Effective mass along ∇z from the ground state's density, in a body-centred tetragonal lattice with space group I4̄m2

In the infinite continuum, H = −∇² + (∇²√ρ)/√ρ has ground state √ρ, where

ρ = 1 − 0.5 C₁ + 0.2 C₂ − 0.2 C₃
C₁ = cos x cos y
C₂ = cos x cos z + cos y cos z
C₃ = cos x sin z − cos y sin z

The coordinates are the phases of the reciprocal basis vectors, in which ∇² = ∂x² + ∂y² + 1.5∂z². For small k along ∇z the lowest band is φ|k|². Bound φ = m/m*, which is also a mean-field condensate's superfluid fraction at this density.

Bounds are rounded outwards (lower ones down, upper ones up). Percentages come from the printed numbers.

For periodic u, the state √ρ exp(iκ(z + u)) has energy κ²J, where J = ⟨ρ|∇(z + u)|²⟩ is a mean over the cell. The best u is exact to order κ², so φ = min J/1.5. Subdividing the cell proves 0.09 ≤ ρ ≤ 1.91, so φ ≥ 0.09. By Cauchy–Schwarz, any conserved current also gives a lower bound. A uniform one gives φ ≥ 1/⟨1/ρ⟩ ≥ 0.84, and straight streamlines (Leggett) the mean of each line's harmonic mean, φ ≥ 0.95. At fixed z, ρ averages to 1, so no u(z) improves on φ ≤ 1.

Any u has a residual r = ∇·ρ∇(z + u), and correcting it would lower J by exactly ⟨r (−∇·ρ∇)⁻¹ r⟩. Replacing ρ there by its extremes puts the minimum between J − R/0.09 and J − R/1.91, where R = ⟨r (−∇²)⁻¹ r⟩. These nine waves are needed, with −∇²f = tf:

wave | t | mean square
f₁ = cos x cos z − cos y cos z | 2.5 | 1/2
f₂ = cos x sin z + cos y sin z | 2.5 | 1/2
f₃ = cos 2x − cos 2y | 4 | 1
f₄ = sin 2z | 6 | 1/2
f₅ = cos 2x cos y cos z − cos x cos 2y cos z | 6.5 | 1/4
f₆ = cos 2x cos y sin z + cos x cos 2y sin z | 6.5 | 1/4
f₇ = cos x cos y sin 2z | 8 | 1/8
f₈ = cos 2x cos 2z − cos 2y cos 2z | 10 | 1/2
f₉ = cos 2x sin 2z + cos 2y sin 2z | 10 | 1/2

∇z·∇C₁ = 0, ∇z·∇C₂ = −1.5 f₂ and ∇z·∇C₃ = 1.5 f₁. So u = 0 has r = −0.3 f₁ − 0.3 f₂ and R = 0.3²×(1/2)/2.5 + 0.3²×(1/2)/2.5 ≈ 0.03600, giving 0.733 ≤ φ ≤ 0.988, which gains nothing from below. Next vary u in f₁ and f₂.

−∇·(C₁∇f₁) = −(3/4) f₁ + (7/4) f₅
−∇·(C₂∇f₁) = (1/2) f₃ + (5/4) f₈
−∇·(C₃∇f₁) = (3/2) f₄ − 4 f₇ + (5/4) f₉
−∇·(C₁∇f₂) = (3/4) f₂ + (7/4) f₆
−∇·(C₂∇f₂) = (3/2) f₄ + 4 f₇ + (5/4) f₉
−∇·(C₃∇f₂) = (1/2) f₃ − (5/4) f₈

With coefficients c₁ and c₂, J = 1.5 + 0.3 c₁ + 0.3 c₂ + 1.4375 c₁² + 1.0625 c₂². Near its minimum, u = −0.1 f₁ − 0.14 f₂ has J ≈ 1.4632 and
r = −0.0125 f₁ − 0.0025 f₂ − 0.004 f₃ + 0.012 f₄ − 0.0875 f₅ − 0.1225 f₆ + 0.192 f₇ + 0.06 f₈ + 0.01 f₉.
Then R ≈ 0.00168 (its largest parts being 34% from f₆, 34% from f₇ and 18% from f₅), so 0.963 ≤ φ ≤ 0.975. The best u has the symmetry of ∇z·∇ρ, and all such waves up to a cutoff give:

symmetrized waves in u | J/1.5 ≤ | φ ≥ | φ ≤ | width/(1 − φ) | time
2 with t ≤ 2.5 | 0.976 | 0.962 | 0.975 | 50% | 0.5 ms
6 with t ≤ 6.5 | 0.9748 | 0.9675 | 0.9745 | 27% | 0.4 ms
17 with t ≤ 14.5 | 0.97397 | 0.97327 | 0.97393 | 2.5% | 0.6 ms
41 with t ≤ 26.5 | 0.973870 | 0.973796 | 0.973866 | 0.27% | 0.9 ms
94 with t ≤ 50.5 | 0.9738574 | 0.9738519 | 0.9738571 | 0.020% | 1 ms
208 with t ≤ 88 | 0.97385630 | 0.97385593 | 0.97385628 | 0.0013% | 4 ms

So 1.02684556 ≤ m*/m ≤ 1.02684594. Second order in ρ − 1 gives 1 − 0.03600/1.5, which is provably too high, by about 8.2% of 1 − φ. Along ∇x, φ lies in [0.9574, 0.9575], so that direction is heavier.

Changing the modulation gives:

ρ | second order | certified φ
1 − 0.25 C₁ + 0.1 C₂ − 0.1 C₃ | 0.9940 | [0.9938, 0.9939]
1 + 0.2 C₂ − 0.2 C₃ | 0.9760 | [0.9754, 0.9755]
1 − 0.5 C₁ − 0.2 C₃ | 0.9880 | [0.9892, 0.9893]
1 − 0.5 C₁ + 0.2 C₂ | 0.9880 | [0.9847, 0.9848]